Solvable potentials from below for a quadratic-plus-quartic potential in three dimensions

(a) A particle in three dimensions has H = −∇² + V with V = r⁴ + r²/4 (ħ²/2m = 1). E₀ < E₁ < … are its levels among radial states. Bound the first levels from below, each by its own solvable potential, and enclose the spacing E₁ − E₀.
(b) E₀ < E₁ < … are its levels with angular momentum ℓ = 2. The rest is as in (a).
(c) E₀ < E₁ < … are its levels with angular momentum ℓ = 3. The rest is as in (a).

Bounds are rounded outwards (lower ones down, upper ones up). Percentages and bounds on E₁ − E₀ come from the rounded numbers as printed.

(a) Here ∇²ψ = ψ″ + 2ψ′/r, with weight r².

By the min–max principle, V ≥ V₀ + C everywhere puts each level at least C above the matching level of V₀. The best V₀ can differ for each n.

Level n = 0. The harmonic potential V₀ = 9r²/4 has levels eₙ = (3/2)(4n + 3). Since
  V − V₀ + 1 = r⁴ − 2r² + 1 = (r² − 1)² ≥ 0
min–max gives E₀ ≥ 9/2 − 1 = 7/2.

Level n = 1. The harmonic potential V₀ = 4r² has levels eₙ = 2(4n + 3). Since
  V − V₀ + 225/64 = r⁴ − 15r²/4 + 225/64 = (r² − 15/8)² ≥ 0
min–max gives E₁ ≥ 14 − 225/64 = 671/64.

Level n = 2. The harmonic potential V₀ = 49r²/9 has levels eₙ = (7/3)(4n + 3). Since
  V − V₀ + 27/4 = r⁴ − 187r²/36 + 27/4 = (r² − 187/72)² + 23/5184 ≥ 0
min–max gives E₂ ≥ 77/3 − 27/4 = 227/12.

Upper bounds. The eigenvalues of H on any two-dimensional subspace, its Ritz values, lie above E₀ and E₁ in turn. Take φ = e^(−r²) and the orthogonal χ = (r² − 3/4)φ. Matrix elements are taken as (g, Hh) = ∫(g′h′ + Vgh). Averaging over the normalized φ², ⟨rⁿ⁺²⟩/⟨rⁿ⟩ = (n + 3)/4, so ⟨r²⟩ = 3/4, ⟨r⁴⟩ = 15/16, ⟨r⁶⟩ = 105/64 and ⟨r⁸⟩ = 945/256. Then
  (φ, Hφ) = ⟨r⁴ + 17r²/4⟩ = 15/16 + 51/16 = 33/8
  (φ, Hχ) = ⟨r⁶ + 7r⁴/2 − 115r²/16⟩ = 105/64 + 105/32 − 345/64 = −15/32
  (χ, Hχ) = ⟨r⁸ + 11r⁶/4 − 221r⁴/16 + 793r²/64⟩ = 945/256 + 1155/256 − 3315/256 + 2379/256 = 291/64
  ‖χ‖² = ⟨r⁴ − 3r²/2 + 9/16⟩ = 15/16 − 9/8 + 9/16 = 3/8
The Ritz values solve (E − 33/8)(E − 97/8) = 75/128, so E₀ ≤ 65/8 − √(4² + 75/128) = 65/8 − √4246/16 < 4.06 and E₁ ≤ 65/8 + √(4² + 75/128) = 65/8 + √4246/16 < 12.20.

So 3.50 ≤ E₀ ≤ 4.06 and 10.48 ≤ E₁ ≤ 12.20, which gives 6.42 ≤ E₁ − E₀ ≤ 8.70. Numerically (not certified) the levels are 4.022, 12.031 and 21.762, so the lower bounds 3.50, 10.48 and 18.91 miss by 6.5%, 19% and 36% of the first spacing.

(b) Writing ψ = r²Yf(r), with Y a spherical harmonic, makes f a radial function in 7 dimensions, with ∇²f = f″ + 6f′/r and weight r⁶.

Level n = 0. The harmonic potential V₀ = 4r² has levels eₙ = 2(4n + 7). Since
  V − V₀ + 225/64 = r⁴ − 15r²/4 + 225/64 = (r² − 15/8)² ≥ 0
min–max gives E₀ ≥ 14 − 225/64 = 671/64.

Level n = 1. The harmonic potential V₀ = 49r²/9 has levels eₙ = (7/3)(4n + 7). Since
  V − V₀ + 27/4 = r⁴ − 187r²/36 + 27/4 = (r² − 187/72)² + 23/5184 ≥ 0
min–max gives E₁ ≥ 77/3 − 27/4 = 227/12.

Level n = 2. The harmonic potential V₀ = 25r²/4 has levels eₙ = (5/2)(4n + 7). Since
  V − V₀ + 9 = r⁴ − 6r² + 9 = (r² − 3)² ≥ 0
min–max gives E₂ ≥ 75/2 − 9 = 57/2.

Upper bounds. Take φ = √r·e^(−5r²/4) and the orthogonal χ = (r² − 8/5)φ. Averaging over the normalized φ², ⟨rⁿ⁺²⟩/⟨rⁿ⟩ = (n + 8)/5, so ⟨1/r²⟩ = 5/6, ⟨r²⟩ = 8/5, ⟨r⁴⟩ = 16/5, ⟨r⁶⟩ = 192/25 and ⟨r⁸⟩ = 2688/125. Then
  (φ, Hφ) = ⟨r⁴ + 13r²/2 − 5/2 + 1/(4r²)⟩ = 16/5 + 52/5 − 5/2 + 5/24 = 1357/120
  (φ, Hχ) = ⟨r⁶ + 49r⁴/10 − 179r²/10 + 21/4 − 2/(5r²)⟩ = 192/25 + 392/25 − 716/25 + 21/4 − 1/3 = −109/300
  (χ, Hχ) = ⟨r⁸ + 33r⁶/10 − 1537r⁴/50 + 4689r²/100 − 52/5 + 16/(25r²)⟩ = 2688/125 + 3168/125 − 12296/125 + 9378/125 − 52/5 + 8/15 = 5114/375
  ‖χ‖² = ⟨r⁴ − 16r²/5 + 64/25⟩ = 16/5 − 128/25 + 64/25 = 16/25
The Ritz values solve (E − 1357/120)(E − 2557/120) = 11881/57600, so E₀ ≤ 1957/120 − √(5² + 11881/57600) < 11.29 and E₁ ≤ 1957/120 + √(5² + 11881/57600) < 21.33.

So 10.48 ≤ E₀ ≤ 11.29 and 18.91 ≤ E₁ ≤ 21.33, which gives 7.62 ≤ E₁ − E₀ ≤ 10.85. Numerically (not certified) the levels are 11.265, 21.187 and 32.273, so the lower bounds 10.48, 18.91 and 28.50 miss by 7.9%, 23% and 38% of the first spacing.

(c) Writing ψ = r³Yf(r), with Y a spherical harmonic, makes f a radial function in 9 dimensions, with ∇²f = f″ + 8f′/r and weight r⁸.

Level n = 0. The harmonic potential V₀ = 4r² has levels eₙ = 2(4n + 9). Since
  V − V₀ + 225/64 = r⁴ − 15r²/4 + 225/64 = (r² − 15/8)² ≥ 0
min–max gives E₀ ≥ 18 − 225/64 = 927/64.

Level n = 1. The harmonic potential V₀ = 25r²/4 has levels eₙ = (5/2)(4n + 9). Since
  V − V₀ + 9 = r⁴ − 6r² + 9 = (r² − 3)² ≥ 0
min–max gives E₁ ≥ 65/2 − 9 = 47/2.

Level n = 2. With the same comparison to V₀ = 25r²/4, min–max gives E₂ ≥ 85/2 − 9 = 67/2.

Upper bounds. Take φ = r e^(−3r²/2) and the orthogonal χ = (r² − 11/6)φ. Averaging over the normalized φ², ⟨rⁿ⁺²⟩/⟨rⁿ⟩ = (n + 11)/6, so ⟨1/r²⟩ = 2/3, ⟨r²⟩ = 11/6, ⟨r⁴⟩ = 143/36, ⟨r⁶⟩ = 715/72 and ⟨r⁸⟩ = 12155/432. Then
  (φ, Hφ) = ⟨r⁴ + 37r²/4 − 6 + 1/r²⟩ = 143/36 + 407/24 − 6 + 2/3 = 1123/72
  (φ, Hχ) = ⟨r⁶ + 89r⁴/12 − 695r²/24 + 14 − 11/(6r²)⟩ = 715/72 + 12727/432 − 7645/144 + 14 − 11/9 = −199/216
  (χ, Hχ) = ⟨r⁸ + 67r⁶/12 − 437r⁴/9 + 12109r²/144 − 187/6 + 121/(36r²)⟩ = 12155/432 + 47905/864 − 62491/324 + 133199/864 − 187/6 + 121/54 = 20669/1296
  ‖χ‖² = ⟨r⁴ − 11r²/3 + 121/36⟩ = 143/36 − 121/18 + 121/36 = 11/18
The Ritz values solve (E − 1123/72)(E − 1879/72) = 39601/28512, so E₀ ≤ 1501/72 − √((21/4)² + 39601/28512) < 15.47 and E₁ ≤ 1501/72 + √((21/4)² + 39601/28512) < 26.23.

So 14.48 ≤ E₀ ≤ 15.47 and 23.50 ≤ E₁ ≤ 26.23, which gives 8.03 ≤ E₁ − E₀ ≤ 11.75. Numerically (not certified) the levels are 15.431, 26.089 and 37.760, so the lower bounds 14.48, 23.50 and 33.50 miss by 8.9%, 24% and 40% of the first spacing.